A spin glass with local fields on the square-octagon lattice, repeating every 36 sites

The infinite square-octagon lattice consists of the integer points (x, y) with exactly one coordinate divisible by 3, with metric R² = x² + y². Spins σ = ±1 have H = −Σ J σσ′ − Σ η σ, with bonds on the pairs at R² = 1 and those at 2. The couplings have periods (9,0) and (0,9). A cell's sites are a (1,0), b (2,0), c (4,0), d (5,0), e (7,0), f (8,0), g (0,1), h (3,1), i (6,1), j (0,2), k (3,2), l (6,2), m (1,3), n (2,3), o (4,3), p (5,3), q (7,3), r (8,3), s (0,4), t (3,4), u (6,4), v (0,5), w (3,5), x (6,5), y (1,6), z (2,6), A (4,6), B (5,6), C (7,6), D (8,6), F (0,7), G (3,7), K (6,7), L (0,8), M (3,8), N (6,8). Two letters name a bond, which may cross into the next cell. Unless listed, J = 1 and η = 0.

Sample 1: J = −1 on cd, ch, cM, jr, lp, wA, zG, AB, DF; η = −1 on h, m, r, v, w, A, M; η = 1 on a, d, g, u, y; η = −2 on k, o, z, G; η = 2 on b, c, s, t, D, F.
Sample 2: J = −1 on ag, dN, lq, ux, wz, GM; η = −1 on b, m, s; η = 1 on h, l, D, F; η = −2 on c, e, o, q; η = 2 on n, w.
Sample 3: J = −1 on ag, fg, il, jr, op, sv, tw; η = −1 on e, i, j, L; η = 1 on m, o, A, B, C, F; η = −2 on v, z, G; η = 2 on d, f, s, w, x.
Sample 4: J = −1 on ab, ag, cd, eN, fg, gj, ko, lq, ot, qr, qu, rs, ux, wA, KN; η = −1 on e, h, j, t, u, y; η = −2 on k, p, A, C, L, N; η = 2 on c, d, l, o, s, v, z.

Bound each sample's ground-state energy per cell, E₀, over all configurations of the infinite lattice.

Per cell, E = −S + 2W, where S is the sum of the strengths |J| and |η|, and W is that sum over the broken (positive) terms. A loop with a negative product of J, or a path [a…b] with a negative product of J and its two end fields, must break one of these terms. If such loops and paths are weighted so that those through each term add to at most its strength, their total weight is at most W. Those tried here repeat no letter, paths have at most 6 terms, and loops must close in the infinite lattice.

Sample 1 has S = 86. Its shortest candidates have 3 terms ([DF], [bM], [bh], [cd], [ms], [ot], [rs], [sv], [tw], [vD], [vy], [wA], [yz], [zG]), and the best weights give W ≥ 11. Breaking bh, bM, cd, ms, ot, rs, zG, DF, v, w, y in every cell (a single letter is a field) would pay for these, but gives lpuq no break. Allowing up to 4, 5, 6 terms (42, 78, 154 candidates) gives 27/2, 27/2, 14.
The certificate puts weight 1 on [bM], [bh], [cd], [ot], [vD], [wA], [yz], [zG], [DF], [knt]; 1/2 on [ms], [rs], jmsr, lpuq, [gjm], [opu], [gjrqu], [oplqr]. So E₀ ≥ −86 + 2·14 = −58.
Setting σ = −1 only on h, j, k, m, n, o, p, t, w, z, A, G, M breaks bh, bM, cd, gj, ms, pu, wA, yz, zG, DF, r, t, v, so W = 14 and E₀ = −58. The shortest loops and paths proved 79% of W.

Sample 2 has S = 73. Its shortest candidates have 3 terms ([bh], [ch], [mn]), and the best weights give W ≥ 2. Breaking mn, h in every cell would pay for these, but gives agfL no break. Allowing up to 4, 5, 6 terms (15, 32, 54 candidates) gives 9, 21/2, 11.
The certificate puts weight 1 on [ch], [mn], lpuq, wzGA, [nko], [otw], [svD]; 1/2 on agfL, dieN, [eil], [baLF], [cdNe], [cdil], [efLF], [bagfe]. So E₀ ≥ −73 + 2·11 = −51.
Setting σ = −1 only on b, c, d, e, f, g, h, i, j, k, m, o, p, q, r, s, u, M breaks ab, eN, fL, il, kn, lp, mn, ot, sv, wz, h, so W = 11 and E₀ = −51. The shortest loops and paths proved 18% of W.

Sample 3 has S = 80. Its shortest candidates have 3 terms ([AG], [FL], [di], [ef], [fL], [jm], [wz]), and the best weights give W ≥ 6. Breaking di, ef, jm, wz, AG, L in every cell would pay for these, but gives [dNe] no break. Allowing up to 4, 5, 6, 8 terms (22, 50, 97, 100 candidates) gives 9, 11, 11, 12.
The certificate puts weight 1 on [di], [fL], [jm], [wz], [AG], [vyF], [vDC], [dcMG], [eNKB], [opux], [smntw], efgjrqli. So E₀ ≥ −80 + 2·12 = −56.
Setting σ = −1 only on g, j, l, p, v, y, z, G breaks jm, lq, pu, tw, vD, wz, yF, AG, GM, e, i, L, so W = 12 and E₀ = −56. The shortest loops and paths proved 50% of W.

Sample 4 has S = 86. Its shortest candidates have 3 terms ([cd], [ch], [dN], [eN], [lp], [op], [vy], [yz]), and the best weights give W ≥ 7. Breaking cd, ch, dN, eN, lp, op, y in every cell would pay for these, but gives jmsr no break. Allowing up to 4, 5 terms (27, 57 candidates) gives 13, 16.
The certificate puts weight 1 on [cd], [lp], [op], [vy], [chk], [vDC], [CKN], [hbaL], [uxBA], [zyFL]; 1/2 on [dN], [eN], dieN, jmsr, wzGA, [die], [jms], [twA], [twz], [zGA], [jrql], [lqrs]. So E₀ ≥ −86 + 2·16 = −54.
Setting σ = +1 only on b, c, g, o, q, s, v, w, y, z, D, F, G, M breaks bh, ch, eN, ms, op, tw, ux, AG, CD, FL, KN, d, l, y, so W = 16 and E₀ = −54. The shortest loops and paths proved 44% of W. A ground state can break terms with spare strength only at zero density, and here these are ag, bM, cM, ef, fg, fL, gj, il, kn, ko, mn, nt, ot, pu, qu, sv, xC, BK, DF, GM, k, o, s.

All this took 0.3 s, with the cell's loops and paths already listed.